A moment hierarchy for spins 3/2 on a pentagonal cupola

All 15 sites have spin s = 3/2. H = Σ J Sᵢ·Sⱼ over 25 bonds:
J = 1 on the path 1–2–…–10, the path 11–12–…–15, 1–10, 1–11, 2–11, 3–12, 4–12, 5–13, 6–13, 7–14, 8–14, 9–15, 10–15, 11–15
It has 1.1×10⁹ states and 10 site symmetries. Enclose its ground-state energy E₀.

Bounds are rounded outwards (lower ones down, upper ones up). Gaps and percentages come from the printed bounds.

Luttinger–Tisza. As a matrix, J + diag(μ) ⪰ 0 for μ = 2 on {1…10} and 2.62 on {11…15}. Then H + ½Σ μSᵢ² is a sum of squares, and E₀ ≥ −½Σ μ s(s+1) = −½(10×2×3.75 + 5×2.62×3.75) ≥ −62.063. With s² instead, unentangled states have ⟨H⟩ ≥ −37.238.

Or split H into solvable pieces and their symmetry images, and add up the minima. S(A) sums the spins on the sites A:
  0.5 S(1,2,11)² ≥ 0.5×(1/2)×(3/2) = 0.375; likewise S(3,4,12)², S(5,6,13)², S(7,8,14)² and S(9,10,15)²
  0.5 S₁₁·S(12,15) ≥ −0.5×(3/2)×(3 + 1) = −3; likewise S₁₂·S(11,13), S₁₃·S(12,14), S₁₄·S(13,15) and S₁₅·S(11,14)
  S₁·S₁₀ ≥ −(3/2)×(3/2 + 1) = −3.75; likewise S₂·S₃, S₄·S₅, S₆·S₇ and S₈·S₉
Pairs in several pieces get their full J: 2×0.5 = 1 on 11–12 (and pairs equivalent by symmetry). Subtract the squares' s(s+1) terms, 7.5×3.75 = 28.125. So E₀ ≥ 5×0.375 − 5×3 − 5×3.75 − 28.125 = −60. Luttinger–Tisza's optimum would make 0.5 S(1,2,11)² ≈ 0.00, below its minimum.

Matrix-product states of spin 1/2 keeping 10, 30, 100 and 300 multiplets (18 s) certify E₀ ≤ −45.257, −46.236, −46.474 and −46.496. From below, minimize ⟨H⟩ over moments that obey ⟨O†O⟩ ≥ 0 for O in a growing span of operators, and two commutator conditions that any ground state meets. Quadratics are Sᵢ·Sⱼ, Sᵢ×Sⱼ and the symmetric traceless tensors SᵢᵃSⱼᵇ (also with i = j). Gaps are relative to the best trial energy, −46.496:
  the identity and the 15 spins, which is Luttinger–Tisza with the best μ (14 moments, <0.1 s): E₀ ≥ −62.045, gap 33%
  + quadratics on the 25 bonds (154 moments, 0.1 s): E₀ ≥ −49.401, gap 6.2%
  + quadratics on 60 pairs within distance 2 (454 moments, 0.5 s): E₀ ≥ −49.097, gap 5.6%
  + quadratics on all 105 pairs (609 moments, 2 s): E₀ ≥ −48.804, gap 5.0%
  + ⟨[H, Sᵢ·Sⱼ×Sₖ]⟩ = 0 (609 moments, 1 s): E₀ ≥ −48.709, gap 4.8%
  + ⟨[O†, [H, O]]⟩ ≥ 0 (609 moments, 6 s): E₀ ≥ −48.422, gap 4.1%
  + Sᵢ(Sⱼ·Sₖ) and Sᵢ·Sⱼ×Sₖ on connected sites (2494 moments, 20 s): E₀ ≥ −47.508, gap 2.2%
So −3.1672 ≤ E₀/15 ≤ −3.0997. Entanglement gains at least −37.238 + 46.496 = 9.258, and the enclosure's width, 1.012, is 11% of that.

The quadratics gain 13.241 in reaching −48.804. That bound falls to −49.838 (8% of the gain lost) without Sᵢ·Sⱼ, falls to −57.607 (66% of the gain lost) without Sᵢ×Sⱼ and falls to −48.841 (under 1% of the gain lost) without the tensors.

Uncertified mean ⟨Sᵢ·Sⱼ⟩ in the last relaxation (trial state in brackets), for 70 of the 105 pairs:
  distance 1: −1.40 (−1.36) on 5 pairs like 1–2, −3.02 (−2.99) on 5 pairs like 1–10, −1.42 (−1.39) on 10 pairs like 1–11, −2.24 (−2.18) on 5 pairs like 11–12
  distance 2: 0.97 (0.92) on 10 pairs like 1–3, 0.60 (0.56) on 10 pairs like 1–12, 1.14 (1.12) on 10 pairs like 1–15
  distance 3: −1.33 (−1.25) on 5 pairs like 1–4
  distance 4: 1.21 (1.13) on 10 pairs like 1–5
The pieces' gap of 29% arises as the trial state's unrounded correlations give 0.5 S(1,2,11)² ≈ 1.5 against 0.375, 0.5 S₁₁·S(12,15) ≈ −2.18 against −3 and S₁·S₁₀ ≈ −2.99 against −3.75.

With ⟨H⟩ at most the trial energy, quadratics and commutators certify that in any ground state ⟨Sᵢ·Sⱼ⟩, averaged over the 5 pairs like 1–2, is in [−2.52, 0.22], which leaves its sign open. Likewise S(S+1) ≤ 10.8, so the total spin is at most 5/2.